3 bosons with Coulomb and linear forces in 3D

In the 3D continuum (ħ = 1), 3 bosons have H = Σ pᵢ²/2 + Σ (−1/rᵢⱼ + 2rᵢⱼ), with 3 pairs. Bound the lowest energy E at zero total momentum.

Final and intermediate bounds are rounded outwards (lower ones down, upper ones up), with their coefficients rounded in the safe direction. Gaps come from the printed numbers.

1. Hall and Post's identity. At zero total momentum Σ pᵢ² = Σ (pᵢ − pⱼ)²/3, so H is 2/3 of a sum over pairs of h = −∇² − 3/(2r) + 3r.

2. A Coulomb envelope. Positive powers of r are convex in 1/r, so they lie above their tangents, and −∇² − g/r ≥ −g²/(2ℓ + 2)² at angular momentum ℓ.
Touching at r = 0.7, h ≥ −∇² + 4.2 − 2.97/r ≥ 4.2 − 2.97²/4 ≥ 1.9947.
So E ≥ 2·1.9947 ≥ 3.989.

3. Local energies. If φu > 0 and Q = r(h − ε)(φu)/φ ≥ 0, then h ≥ ε at that angular momentum, by Barta's inequality. The polynomial u is the series solution of Q = 0, cut off and rounded down.
ε = 2.4, φ = exp(−2r): Q = −ru″ − (2 − 4r)u′ + (2.5 − 6.4r + 3r²)u.
Then u = 1 + 1.25r gives Q ≥ 1.725r − 5r² + 3.75r³ ≥ 0, as 5² ≤ 4·1.725·3.75.
ε = 2.62, φ = exp(−2.6r): Q = −ru″ − (2 − 5.2r)u′ + (3.7 − 9.38r + 3r²)u.
Then u = 1 + 1.85r + 1.18r² gives Q ≥ 0.005r + 2.285r² − 5.519r³ + 3.54r⁴ ≥ 0, as 5.519² ≤ 4·2.285·3.54.
ε = 2.73, φ = exp(−3.1r): Q = −ru″ − (2 − 6.2r)u′ + (4.7 − 12.34r + 3r²)u.
Then u = 1 + 2.35r + 2.21r² + 0.982r³ gives Q ≥ 0.015r + 0.008r² + 2.659r³ − 5.488r⁴ + 2.946r⁵ ≥ 0, as 5.488² ≤ 4·2.659·2.946.
ε = 2.78, φ = exp(−3.5r): Q = −ru″ − (2 − 7r)u′ + (5.5 − 15.03r + 3r²)u.
Then u = 1 + 2.75r + 3.224r² + 2.044r³ + 0.6979r⁴ gives Q ≥ 0.001r + 0.0075r² + 0.00128r³ + 2.3303r⁴ − 4.3575r⁵ + 2.0937r⁶ ≥ 0, as 4.3575² ≤ 4·2.3303·2.0937.
The first polynomial gives E ≥ 2·2.4 = 4.8, and the last E ≥ 2·2.78 = 5.56.

4. A trial state. With all 3 in exp(−r²/2), the relative motion has the oscillator energy 3, half of it kinetic, and Σ⟨1/rᵢⱼ⟩ = 3·√(2/π) ≥ 2.3936 and Σ⟨rᵢⱼ⟩ = 3·2√(2/π) ≤ 4.7874.

5. The upper bound. Stretching that state by t gives ⟨H⟩ ≤ 3/(2t²) − 2.3936/t + 9.5748t. At t = 0.56, E ≤ 5.871.

Result: 5.56 ≤ E ≤ 5.871. Relative to the trial state's kinetic energy, (3/2)/0.56² ≈ 4.78, the gaps are 39.4% (Coulomb envelope), 22.4% (first polynomial) and 6.5% (last polynomial). The pair's numerical solution, which guided each ε, would give 5.638 (uncertified).

Second case. 3 bosons have H = Σ pᵢ²/2 + Σ (−1/rᵢⱼ + 5rᵢⱼ), with 3 pairs.

1. Hall and Post's identity. At zero total momentum Σ pᵢ² = Σ (pᵢ − pⱼ)²/3, so H is 2/3 of a sum over pairs of h = −∇² − 3/(2r) + 15r/2.

2. A Coulomb envelope.
Touching at r = 0.54, h ≥ −∇² + 8.1 − 3.687/r ≥ 8.1 − 3.687²/4 ≥ 4.7015.
So E ≥ 2·4.7015 = 9.403.

3. Local energies.
ε = 5.5, φ = exp(−2.6r): Q = −ru″ − (2 − 5.2r)u′ + (3.7 − 12.26r + 7.5r²)u.
Then u = 1 + 1.85r gives Q ≥ 4.205r − 15.19r² + 13.87r³ ≥ 0, as 15.19² ≤ 4·4.205·13.87.
ε = 5.9, φ = exp(−3.4r): Q = −ru″ − (2 − 6.8r)u′ + (5.3 − 17.46r + 7.5r²)u.
Then u = 1 + 2.65r + 2.43r² gives Q ≥ 0.025r + 7.158r² − 22.56r³ + 18.22r⁴ ≥ 0, as 22.56² ≤ 4·7.158·18.22.
ε = 6.09, φ = exp(−4r): Q = −ru″ − (2 − 8r)u′ + (6.5 − 22.09r + 7.5r²)u.
Then u = 1 + 3.25r + 4.17r² + 2.46r³ gives Q ≥ 0.015r + 0.0125r² + 7.289r³ − 23.07r⁴ + 18.45r⁵ ≥ 0, as 23.07² ≤ 4·7.289·18.45.
ε = 6.20, φ = exp(−4.6r): Q = −ru″ − (2 − 9.2r)u′ + (7.7 − 27.36r + 7.5r²)u.
Then u = 1 + 3.85r + 6.284r² + 5.514r³ + 2.579r⁴ gives Q ≥ 0.001r + 0.0084r² + 0.00896r³ + 11.032r⁴ − 29.207r⁵ + 19.342r⁶ ≥ 0, as 29.207² ≤ 4·11.032·19.342.
The first polynomial gives E ≥ 2·5.5 = 11, and the last E ≥ 2·6.20 = 12.4.

4. A trial state. As in the last case.

5. The upper bound. Stretching that state by t gives ⟨H⟩ ≤ 3/(2t²) − 2.3936/t + 23.937t. At t = 0.434, E ≤ 12.838.

Result: 12.4 ≤ E ≤ 12.838. Relative to the trial state's kinetic energy, (3/2)/0.434² ≈ 7.96, the gaps are 43.2% (Coulomb envelope), 23.1% (first polynomial) and 5.5% (last polynomial). The pair's numerical solution would give 12.554 (uncertified).

Third case. 3 bosons have H = Σ pᵢ²/2 + Σ (−1/rᵢⱼ + 12rᵢⱼ), with 3 pairs.

1. Hall and Post's identity. At zero total momentum Σ pᵢ² = Σ (pᵢ − pⱼ)²/3, so H is 2/3 of a sum over pairs of h = −∇² − 3/(2r) + 18r.

2. A Coulomb envelope.
Touching at r = 0.42, h ≥ −∇² + 15.12 − 4.6752/r ≥ 15.12 − 4.6752²/4 ≥ 9.655.
So E ≥ 2·9.655 = 19.31.

3. Local energies.
ε = 11.2, φ = exp(−3.5r): Q = −ru″ − (2 − 7r)u′ + (5.5 − 23.45r + 18r²)u.
Then u = 1 + 2.75r gives Q ≥ 10.92r − 46.49r² + 49.5r³ ≥ 0, as 46.49² ≤ 4·10.92·49.5.
ε = 11.8, φ = exp(−4.6r): Q = −ru″ − (2 − 9.2r)u′ + (7.7 − 32.96r + 18r²)u.
Then u = 1 + 3.8r + 5.2r² gives Q ≥ 0.1 + 0.06r + 28.4r² − 103r³ + 93.6r⁴ ≥ 0, as 103² ≤ 4·28.4·93.6.
ε = 12.2, φ = exp(−5.3r): Q = −ru″ − (2 − 10.6r)u′ + (9.1 − 40.29r + 18r²)u.
Then u = 1 + 4.55r + 8.22r² + 6.97r³ gives Q ≥ 0.025r + 0.1065r² + 35.78r³ − 132.9r⁴ + 125.4r⁵ ≥ 0, as 132.9² ≤ 4·35.78·125.4.
ε = 12.38, φ = exp(−6r): Q = −ru″ − (2 − 12r)u′ + (10.5 − 48.38r + 18r²)u.
Then u = 1 + 5.25r + 11.62r² + 13.74r³ + 8.561r⁴ gives Q ≥ 0.025r + 0.015r² + 0.0144r³ + 45.237r⁴ − 166.87r⁵ + 154.09r⁶ ≥ 0, as 166.87² ≤ 4·45.237·154.09.
The first polynomial gives E ≥ 2·11.2 = 22.4, and the last E ≥ 2·12.38 = 24.76.

4. A trial state. As in the last case.

5. The upper bound. Stretching that state by t gives ⟨H⟩ ≤ 3/(2t²) − 2.3936/t + 57.449t. At t = 0.34, E ≤ 25.47.

Result: 24.76 ≤ E ≤ 25.47. Relative to the trial state's kinetic energy, (3/2)/0.34² ≈ 13.0, the gaps are 47.4% (Coulomb envelope), 23.6% (first polynomial) and 5.5% (last polynomial). The pair's numerical solution would give 25.10 (uncertified).